Critical couplings of the finite-range well −ln(r)/√r, from Birman–Schwinger traces

In the continuum in three dimensions, H = −∇² − g v(r) (ħ = 1, mass ½), with v(r) = −ln(r)/√r for r < 1 and v = 0 beyond. Bound states with ℓ = 3 appear at couplings g₁ < g₂ < …. Bound the first two from the sums Tₙ = Σⱼ gⱼ⁻ⁿ, then repeat for ℓ = 4 and for ℓ = 5.

Bounds are rounded outwards (lower ones down, upper ones up). Percentages come from the printed numbers.

At zero energy the radial function is r³f, with f″ + 8f′/r = −g v f and f(0) = 1. It joins 1/r⁴ at r = 1 when the Jost function D(g) = f(1) + f′(1)/7 vanishes. In f = Σ(−g)ⁿfₙ, with f₀ = 1, the step from v fₙ to fₙ₊₁ turns r^p into r^(p+2)/((p + 2)(p + 9)). Logarithms follow by differentiating in p. With D = Σ(−g)ⁿdₙ, so that dₙ₊₁ = ∫₀¹ r v fₙ dr/7:

v f₀ = −ln(r)/√r
f₁ = 160r^(3/2)/2601 − 4r^(3/2) ln(r)/51
d₁ = 4/63 ≈ 0.06349206
v f₁ = −160r ln(r)/2601 + 4r ln²(r)/51
f₂ = 4963r³/2926125 − 842r³ ln(r)/195075 + 2r³ ln²(r)/765
d₂ = 160/163863 + 8/9639 = 296/163863 ≈ 0.001806387
d₃ = 5708/184345875, d₄ ≈ 3.624571×10⁻⁷, d₅ ≈ 3.111495×10⁻⁹, d₆ ≈ 2.052614×10⁻¹¹

Decimals are shown rounded, and later steps use unrounded values. D is the determinant Π(1 − g/gⱼ) of a positive kernel, so T₁ = d₁, T₂ = d₁T₁ − 2d₂, and so on by Newton's identities:

T₂ = 16/3969 − 592/163863 = 160/382347 ≈ 0.0004184680
T₃ = 640/24087861 − 1184/10323369 + 5708/61448625 = 43076/9032947875 ≈ 4.768764×10⁻⁶
T₄ ≈ 3.0277869×10⁻⁷ − 7.5591525×10⁻⁷ + 1.96593875×10⁻⁶ − 1.44982833×10⁻⁶ ≈ 6.297386×10⁻⁸
T₅ ≈ 8.856841×10⁻¹⁰, T₆ ≈ 1.285829×10⁻¹¹

Positivity means Tₙ^(−1/n) < g₁ < Tₙ₋₁/Tₙ. By Bonferroni's inequalities, the first zero of D cut off at order n is a lower bound for odd n and an upper one for even n. A validated node count gives 66.029 < g₁ < 66.030, and brackets give each printed bound's relative error, from the middle of that interval.

n | Tₙ^(−1/n) | Tₙ₋₁/Tₙ | zero at order n
1 | 15.7 (76%) | none | 15.7 (76%)
2 | 48.8 (26%) | 151.8 (130%) | none
3 | 59.4 (10%) | 87.8 (33%) | 26.7 (60%)
4 | 63.1 (4.4%) | 75.8 (15%) | none
5 | 64.6 (2.2%) | 71.2 (7.8%) | 38.4 (42%)
6 | 65.33 (1.1%) | 68.9 (4.3%) | none

Four traces also define a 2×2 Ritz problem, (T₁ − gT₂)(T₃ − gT₄) = (T₂ − gT₃)², or g² − 554.5623g + 35349.73 = 0. Its roots G₁ ≈ 73.4795 and G₂ ≈ 481.08 give g₁ ≤ 73.5, 1.3 times closer than T₃/T₄, and g₂ ≤ 482. Taking G₂⁻⁴ ≈ 1.87×10⁻¹¹ out of T₄ raises that trace's bound from 63.1262 to g₁ ≥ 63.1309, which removes 0.16% of its error. Taking G₁⁻⁴ ≈ 3.4303×10⁻⁸ out of T₄ gives g₂ ≥ 76, which is 28% below the node count's g₂ ≈ 105.87.

For ℓ = 4, the divisor is (p + 2)(p + 11) and D = f(1) + f′(1)/9:
v f₀ = −ln(r)/√r
f₁ = 64r^(3/2)/1323 − 4r^(3/2) ln(r)/63
d₁ = 4/81 ≈ 0.04938272
v f₁ = −64r ln(r)/1323 + 4r ln²(r)/63
f₂ = 307r³/285768 − 67r³ ln(r)/23814 + r³ ln²(r)/567
d₂ = 64/107163 + 8/15309 = 40/35721 ≈ 0.001119789
d₃ = 2441/156243654, d₄ ≈ 1.515691×10⁻⁷
T₂ = 16/6561 − 80/35721 = 64/321489 ≈ 0.0001990737
T₃ = 256/26040609 − 160/2893401 + 2441/52081218 = 73/52081218 ≈ 1.401657×10⁻⁶
T₄ ≈ 6.921763×10⁻⁸ − 2.2292062×10⁻⁷ + 7.7150788×10⁻⁷ − 6.0627660×10⁻⁷ ≈ 1.152829×10⁻⁸
Then g² − 878.6951g + 89567.11 = 0, so 96.5 ≤ g₁ ≤ 118 and, from T₄, 112 ≤ g₂ ≤ 761.

For ℓ = 5, the divisor is (p + 2)(p + 13) and D = f(1) + f′(1)/11:
v f₀ = −ln(r)/√r
f₁ = 224r^(3/2)/5625 − 4r^(3/2) ln(r)/75
d₁ = 4/99 ≈ 0.04040404
v f₁ = −224r ln(r)/5625 + 4r ln²(r)/75
f₂ = 12839r³/17364375 − 1634r³ ln(r)/826875 + 2r³ ln²(r)/1575
d₂ = 224/556875 + 8/22275 = 424/556875 ≈ 0.0007613917
d₃ = 15388/1719073125, d₄ ≈ 7.408817×10⁻⁸
T₂ = 16/9801 − 848/556875 = 224/2041875 ≈ 0.0001097031
T₃ = 896/202145625 − 1696/55130625 + 15388/573024375 = 21764/41601569625 ≈ 5.231533×10⁻⁷
T₄ ≈ 2.1137509×10⁻⁸ − 8.3527023×10⁻⁸ + 3.61670114×10⁻⁷ − 2.96352685×10⁻⁷ ≈ 2.927915×10⁻⁹
Then g² − 1281.953g + 191588.5 = 0, so 135 ≤ g₁ ≤ 173 and, from T₄, 153 ≤ g₂ ≤ 1110.

In these two cases node counts give g₁ ≈ 103.08 and 148.25, and g₂ ≈ 151.71 and 205.62, so g₂/g₁ goes from 1.60 to 1.47 and 1.39. Bargmann's 1/T₁ now falls short of g₁ by 80% and 83%, and T₂^(−1/2) by 31% and 36%. These intervals don't order the second ℓ = 3 level and the first ℓ = 5 level, which the node count puts at g ≈ 105.87 and 148.25.